The order of the low levels of LiHeH₂⁵⁺ (line with spacings R, 2R and R, R = 1.25 bohr)

Two electrons move in the continuum around fixed nuclei: Li, H(1), H(2) and He lie on a line in that order, with spacings R, 2R and R, where R = 1.25. In atomic units Ĥ = h₁ + h₂ + 1/r₁₂, with h = −∇²/2 − 3/r_Li − 1/r_H(1) − 1/r_H(2) − 2/r_He. Energies omit the nuclear repulsion, 2/1.25 + 3/1.25 + 1/2.5 + 2/3.75 + 3/3.75 + 6/5 ≈ 6.933. The point group is C∞v, of whose rotations about the z axis only multiples of 45° are used to sort the states. Levels are numbered 1¹Σ⁺, 2¹Σ⁺, … in each sector. How much of their order can be proved?

Bounds are rounded outwards (lower ones down, upper ones up). Gaps come from the printed numbers.

The states of h below −1.45 are counted by the eigenvalues above 1 of its Birman–Schwinger kernel. Expanding that in 1540 Sturmians, with a bound on the rest, shows that eigenvalue number 17 is at most 0.973, so there are only 16: 8×σ + 3×π + δ. Gaussian orbitals |i⟩ approximate those, and π + 4×σ more allow for correlation. Bounds on their residuals prove h ≥ Σ eᵢ|i⟩⟨i| − 1.45(1 − P), where P projects on all 22. These are the main ones used below, with their radius about the centre of charge, their mean inverse distance from each kind of centre (which shows where they sit) and their e:

orbital | √⟨r²⟩ | ⟨1/r_Li⟩ | ⟨1/r_H(1)⟩ | ⟨1/r_H(2)⟩ | ⟨1/r_He⟩ | e
1σ | 2.17 | 2.98 | 0.84 | 0.27 | 0.20 | −5.990
2σ | 2.73 | 0.21 | 0.29 | 0.98 | 1.87 | −3.754
3σ | 1.51 | 0.86 | 1.40 | 0.42 | 0.30 | −3.176
4σ | 2.13 | 0.36 | 0.51 | 1.07 | 0.83 | −2.524
1π | 2.3 | 0.80 | 0.68 | 0.29 | 0.22 | −2.425
5σ | 3.1 | 0.80 | 0.49 | 0.25 | 0.20 | −2.141
2π | 2.7 | 0.30 | 0.36 | 0.59 | 0.53 | −1.972
6σ | 3.1 | 0.35 | 0.39 | 0.61 | 0.48 | −1.726

Without repulsion a configuration has its bare energy, the sum of its e. A state with an electron outside P is only known to lie above −5.990 − 1.45 = −7.440, a ceiling on every bound from these orbitals. Bazley's projection restores part of the repulsion: by Cauchy–Schwarz, 1/r₁₂ is at least the operator that is (Q r₁₂ Q)⁻¹ on a set Q of configurations and 0 elsewhere, so that replacement lowers every level. Here Q holds all 484 products, and the true Ĥ in the same space gives upper bounds (22 s). Each gap is relative to the level's distance below the one-electron ion at −5.986.

level | leading configuration (uncertified) | its bare energy | lower | upper | gap
1¹Σ⁺ | (1σ)² 96% | −5.990 − 5.990 = −11.980 | −10.427 | −10.260 | 3.9%
2¹Σ⁺ | 1σ 2σ over 99% | −5.990 − 3.754 = −9.744 | −9.530 | −9.524 | 0.17%
1³Σ⁺ | 1σ 2σ over 99% | −5.990 − 3.754 = −9.744 | −9.530 | −9.524 | 0.17%
2³Σ⁺ | 1σ 3σ 87% | −5.990 − 3.176 = −9.166 | −8.544 | −8.527 | 0.67%
3¹Σ⁺ | 1σ 3σ 68% | −5.990 − 3.176 = −9.166 | −8.474 | −8.440 | 1.4%
3³Σ⁺ | 1σ 4σ 86% | −5.990 − 2.524 = −8.514 | −8.163 | −8.147 | 0.74%
4¹Σ⁺ | 1σ 4σ 67% | −5.990 − 2.524 = −8.514 | −8.113 | −8.070 | 2.1%
1³Π | 1σ 1π 63% | −5.990 − 2.425 = −8.415 | −7.808 | −7.785 | 1.3%
1¹Π | 1σ 2π 57% | −5.990 − 1.972 = −7.962 | −7.787 | −7.762 | 1.4%
2³Π | 1σ 2π 57% | −5.990 − 1.972 = −7.962 | −7.666 | −7.640 | 1.6%
2¹Π | 1σ 1π 48% | −5.990 − 2.425 = −8.415 | −7.643 | −7.597 | 2.9%
4³Σ⁺ | 1σ 5σ 79% | −5.990 − 2.141 = −8.131 | −7.559 | −7.530 | 1.9%
5¹Σ⁺ | 1σ 6σ 49% | −5.990 − 1.726 = −7.716 | −7.521 | −7.485 | 2.4%

The same calculation puts every other level at −7.454 or above, so exactly 5·1 + 2·2 + 4·3 + 2·6 = 33 states lie lower, counting each level's spin and spatial degeneracy. The proved order is 1¹Σ⁺ < {2¹Σ⁺, 1³Σ⁺} < 2³Σ⁺ < 3¹Σ⁺ < 3³Σ⁺ < 4¹Σ⁺ < {1³Π, 1¹Π} < {2³Π, 2¹Π} < 4³Σ⁺ < 5¹Σ⁺, with overlapping enclosures in braces. Repulsion puts 2³Π below 4³Σ⁺, although 1σ 2π starts 0.169 above 1σ 5σ.

Separate Temple–Lehmann bounds with correlated Gaussians narrow 1¹Σ⁺ to [−10.2738238, −10.2738057], 1³Σ⁺ to [−9.5251903, −9.5251422] and 1³Π to [−7.80085, −7.79312]. That sharpens the order to 1¹Σ⁺ < {2¹Σ⁺, 1³Σ⁺} < 2³Σ⁺ < 3¹Σ⁺ < 3³Σ⁺ < 4¹Σ⁺ < 1³Π < 1¹Π < {2³Π, 2¹Π} < 4³Σ⁺ < 5¹Σ⁺.

Where one configuration makes up at least half of both a triplet and a singlet of the same symmetry, the best of these enclosures test Hund's rule. The means are those of the pure configuration in each spin:

configuration | levels | ⟨r₁₂⟩ | ⟨1/r₁₂⟩ | singlet − triplet | lower level
1σ 2σ | 1³Σ⁺, 2¹Σ⁺ | 4.75, 4.75 | 0.216, 0.216 | [−0.0048578, 0.0011903] | undecided
1σ 3σ | 2³Σ⁺, 3¹Σ⁺ | 1.72, 1.61 | 0.697, 0.871 | [0.053, 0.104] | triplet
1σ 4σ | 3³Σ⁺, 4¹Σ⁺ | 3.63, 3.61 | 0.340, 0.370 | [0.034, 0.093] | triplet
1σ 2π | 2³Π, 1¹Π | 4.02, 4.01 | 0.293, 0.305 | [−0.147, −0.096] | singlet